The scattering length of the tail 1/r⁵ − 1/r⁶ outside a hard core in the s wave, bounded by its Born series

In the continuum in three dimensions, H = −∇² + g v(r) (ħ = 1, mass ½), with v(r) = 1/r⁵ − 1/r⁶ outside a hard core at r = 1, where the wavefunction vanishes. At zero energy and ℓ = 0 the radial function R approaches 1 − a/r. How tightly do N Born terms confine a at g = 500 and g = −41, and what changes with v divided by r²?

Bounds are rounded outwards (lower ones down, upper ones up), as is the limit on the eigenvalues x, but coefficients in formulas go to the nearest. Percentages, except shares of μ, come from the printed numbers.

Expand r R = Σ(−g)ⁿfₙ from the free solution f₀ = r − 1. Later orders are bounded and solve −fₙ₊₁″ = v fₙ with fₙ₊₁(1) = 0. Then a = 1 + m₀g − m₁g² + m₂g³ − …, with mₙ = fₙ₊₁(∞).

v f₀ = 1/r⁴ − 2/r⁵ + 1/r⁶
f₁ = 1/20 − 1/(6r²) + 1/(6r³) − 1/(20r⁴)
m₀ = 1/20 = 0.05
v f₁ = 1/(20r⁵) − 1/(20r⁶) − 1/(6r⁷) + 1/(3r⁸) − 13/(60r⁹) + 1/(20r¹⁰)
f₂ = 11/12600 − 1/(240r³) + 1/(400r⁴) + 1/(180r⁵) − 1/(126r⁶) + 13/(3360r⁷) − 1/(1440r⁸)
m₁ = 11/12600 ≈ 0.0008730159
v f₂ = 11/(12600r⁵) − 11/(12600r⁶) − 1/(240r⁸) + 1/(150r⁹) + 11/(3600r¹⁰) − 17/(1260r¹¹) + 17/(1440r¹²) − 23/(5040r¹³) + 1/(1440r¹⁴)
f₃ = 367/19656000 − 11/(151200r³) + 11/(252000r⁴) + 1/(10080r⁶) − 1/(8400r⁷) − 11/(259200r⁸) + 17/(113400r⁹) − 17/(158400r¹⁰) + 23/(665280r¹¹) − 1/(224640r¹²)
m₂ = 367/19656000 ≈ 0.00001867114
m₃ = 28783/70171920000, m₄ ≈ 9.054889×10⁻⁹, m₅ ≈ 2.000838×10⁻¹⁰, m₆ ≈ 4.422078×10⁻¹²

These are moments of a positive measure μ on the eigenvalues x of the Birman–Schwinger kernel K = √v (−∇²)⁻¹ √v, and a − 1 = ∫ g dμ/(1 + gx). Here Tr K = 1/30 ≈ 0.033333 and Tr K² = 13/25200 ≈ 0.00051587, which exceeds each x², so 0 < x < 1/44. For g > −44, Jensen's inequality for dμ shows that 1 + (g/20)/(1 + 11g/630) is below a for repulsion and above it for attraction. For x dμ it gives a ≤ 1 + g/20 − (11g²/12600)/(1 + 367g/17160). For (1 − 44x)dμ, whose mean is (m₁ − 44m₂)/(m₀ − 44m₁) = 253/56940, it gives a ≥ 1 + (69277g/4809840)/(1 + 253g/56940) + (34243g/961968)/(1 + g/44). With m₀m₂ − m₁² = 283/1651104000, m₀m₃ − m₁m₂ = 443/105257880000 and m₁m₃ − m₂² ≈ 9.4806×10⁻¹², the two-point Gauss rule sharpens the first formula to 1 + (g/20 + 0.000354726g²)/(1 + 1772g/72165 + 0.0000553124g²). Decimals are shown rounded, while these formulas, the Born sums and the bounds use unrounded ones. The tables use such rules for N moments, fixing nodes at the ends of the range as needed (Radau, Lobatto), and gaps are relative to a − 1 as found by direct integration.

At g = 500 the series diverges, its radius being below m₀/m₁ ≈ 57.27:
N | Born sum | lower | upper | gap
1 | 26.00 | 3.02 | 26.0 | 503%
2 | −192.3 | 3.56 | 8.35 | 105%
3 | 2142 | 4.67 | 7.34 | 58%
4 | −23490 | 5.19 | 6.67 | 32%
5 | 259500 | 5.25 | 5.71 | 10%
6 | −2867000 | 5.537 | 5.69 | 3.4%
7 | 3.168×10⁷ | 5.541 | 5.5715 | 0.67%
Direct integration (uncertified) gives 5.5651, so the upper bound has 75% of the slack at N = 4.

At g = −41 the sector has no bound state, since 41 < 44:
N | Born sum | lower | upper | gap
1 | −1.050 | −29.1 | −1.0 | 164%
2 | −2.518 | −22.6 | −6.2 | 96%
3 | −3.804 | −21.2 | −12.9 | 48%
4 | −4.963 | −20.3 | −15.85 | 26%
5 | −6.013 | −18.0 | −16.126 | 11%
6 | −6.963 | −16.35 | −16.14303 | 1.2%
7 | −7.824 | −16.1509 | −16.143582 | 0.043%
Direct integration (uncertified) gives −16.143600, so the four-term sum misses by 65% and the Gauss rule by 1.7%.

With v divided by r²:
v f₀ = 1/r⁶ − 2/r⁷ + 1/r⁸
f₁ = 1/140 − 1/(20r⁴) + 1/(15r⁵) − 1/(42r⁶)
m₀ = 1/140 ≈ 0.007142857
v f₁ = 1/(140r⁷) − 1/(140r⁸) − 1/(20r¹¹) + 7/(60r¹²) − 19/(210r¹³) + 1/(42r¹⁴)
f₂ = 127/3153150 − 1/(4200r⁵) + 1/(5880r⁶) + 1/(1800r⁹) − 7/(6600r¹⁰) + 19/(27720r¹¹) − 1/(6552r¹²)
m₁ = 127/3153150 ≈ 0.00004027718
m₂ ≈ 2.593308×10⁻⁷, m₃ ≈ 1.698923×10⁻⁹
Now Tr K = 1/105 ≈ 0.0095238 and Tr K² = 19/420420 ≈ 0.000045193, so 0 < x < 1/148. For g > −148, 1 + 0.00154987g/(1 + 0.00160448g) + 0.00559299g/(1 + g/148) ≤ a ≤ 1 + g/140 − (127g²/3153150)/(1 + 0.00643865g). At g = 500 that is 2.068 ≤ a ≤ 2.185, around the integrated 2.1188, a gap of 10% instead of 58%. The Gauss rule 1 + (g/140 + 0.0000121835g²)/(1 + 0.00734449g + 5.10784×10⁻⁶ g²) gives a ≥ 2.1122. Numerically, the largest x is 1/152.1 instead of 1/45.24, and its share of μ 84% instead of 76%.